The second D level of four bosons on a centre of charge 10, by projecting the repulsion

Four identical spinless bosons of unit mass and charge −1 move around a fixed charge Z = 10. In the continuum and in atomic units, H = Σᵢ(pᵢ²/2 − 10/rᵢ) + Σᵢ<ⱼ 1/rᵢⱼ. The sector D has L = 2 and even parity, with multiplets at E₁ ≤ E₂ ≤ …. Enclose E₂.

Bounds and ranges are rounded outwards (lower ends down, upper ends up), with the blocks' levels rounded down. The shares kept and each step's gap come from the printed numbers.

Without repulsion the orbitals lie at −50/n², and D begins with 1s³3d at −155.556; 1s³4d at −153.125; 1s³5d at −152. So E₂ ≥ −153.125. As Z → ∞ the second level becomes 1s³4d. The hydrogenic Slater integrals of 1s³4d, in units of Z, are F⁰ = 5/8 for 1s²; F⁰ = 121973/1953125, G² = 32192/48828125 for 1s4d.

For a projector P on pair functions, Cauchy–Schwarz gives 1/r₁₂ ≥ P(P r₁₂ P)⁻¹P (Bazley). With a single function this replaces ⟨1/r₁₂⟩ by 1/⟨r₁₂⟩. At Z = 10 the six pairs of 1s³4d D are:
pair | number | ⟨1/r₁₂⟩ | ⟨r₁₂⟩ | share kept
1s² S | 3 | F⁰ = 6.250 | 0.2188 | 73%
1s4d D | 3 | F⁰ + G²/5 = 0.6258 | 2.106 | 76%
Summed over pairs, that keeps 15.1 of a repulsion of 20.6.

Let P cover all pairs from 1s, 3d–4d, so that a boson outside this set feels no repulsion. Lower all omitted orbitals of each l to the first of them, written for instance ≥5d (Fox). This comparison Hamiltonian splits into blocks. The inner block, with all four in the set, has 31 states, starting at −139.060 and −137.715. The others have infinitely degenerate levels. Here are the lowest few, one for each symmetry of the core, which is named by its largest component:
1s³ S + ≥5d: −136.286 − 50/25 ≥ −138.286
1s² S + ≥2p, ≥2p: −95.429 − 50/4 − 50/4 ≥ −120.429
The first undercuts −137.715, so E₂ ≥ −138.286.

Next we add hydrogenic shells or compact orbitals r^(l+j) exp(−20r), j = 0, 1, …, whose one-boson levels are also replaced by lower bounds. Compact (1,1) means one s and one p in all. At each step E₂ lies above the lesser of the two block columns, and below full CI in the same orbitals, all verified in interval arithmetic. Gaps are relative to 19.554, the best CI energy's rise above −153.125, and times leave out the integrals and the other moves.
step | added | states | inner block's second level | lowest other block | CI | gap | seconds | other moves tried, and their gaps
1 | 1s, 3d–4d | 31 | −137.715 | S + ≥5d at −138.286 | −132.024 | 32% | 0.2 | –
2 | compact (1,1) | 77 | −134.999 | S + ≥5d at −135.567 | −132.330 | 17% | 0.09 | 5d: 26%
3 | compact (2,2,1) | 411 | −134.151 | S + ≥5d at −134.717 | −132.676 | 10% | 0.2 | 5d: 11%
4 | 5d | 785 | −134.275 | S + ≥6d at −134.106 | −133.411 | 4.4% | 0.3 | compact (3,3,2,1): 8.5%
5 | compact (3,3,2,1) | 3145 | −134.017 | S + ≥6d at −133.849 | −133.527 | 2.5% | 1.3 | 6d: 4.4%; 4f: 4.4%
6 | compact (5,4,3,2) | 10090 | −133.911 | S + ≥6d at −133.745 | −133.563 | 1.8% | 2.3 | 6d: 2.5%; 4f: 2.5%
7 | compact (7,6,5,4,3) | 80201 | −133.810 | S + ≥6d at −133.650 | −133.571 | 1.2% | 25 | 6d: 1.8%; 4f: 1.8%
Step 4 moves the limiting block's ≥5d to ≥6d, worth 50(1/25 − 1/36) = 0.611, and the bound, now set by the inner block, gains 0.442. Thus −133.810 ≤ E₂ ≤ −133.571, from step 7.

These diagnostics are uncertified, and use unrounded values. The last CI state's repulsion of 18.4 comes mainly from the pair symmetries below. The fourth column is the share that the projection misses in each step's own CI state. The last is how far the second inner level, whichever state that then is, falls if this symmetry's repulsion is dropped.
symmetry | pairs | repulsion | missed at steps 1–7 | fall
S | 3.00 | 17.1 | 27%, 6.6%, 3.1%, 3.1%, 2.2%, 1.8%, 1.2% | 17.7
D | 3.00 | 1.26 | 23%, 23%, 21%, 2.1%, 1.6%, 1.2%, 0.59% | 1.58
In all 0.21 is missed, 97% of it in S pairs, against a last gap of 0.239. Traces aside, the CI state (in brackets, the inner block's) has 2.999 (2.999) s and 1.000 (1.000) d bosons, and in unscreened orbitals it includes 47% (37%) 1s³5d, 43% (53%) 1s³4d and 8.0% (8.3%) 1s³3d.

The D continuum starts at the lowest S level of three bosons, which a separate calculation puts in [−132.06, −132.05]. So E₂ is bound by 1.51 to 1.76. Step 7's other eigenvalues put E₁ in [−135.011, −134.761]. With the inner block's next level in place of its second, the best step gives only E₃ ≥ −133.650, which proves no gap above E₂.

Beyond first order, Δ = E₂ + (49/32)Z² − 2.06275Z lies in [−1.313, −1.073]. Projection and CI at other charges give:
Z = 6 (1s, 3d–7d + 25 compact): E₂ in [−43.941, −43.830], Δ in [−1.193, −1.081]
Z = 18 (1s, 3d–5d + 25 compact): E₂ in [−460.609, −459.995], Δ in [−1.614, −0.999]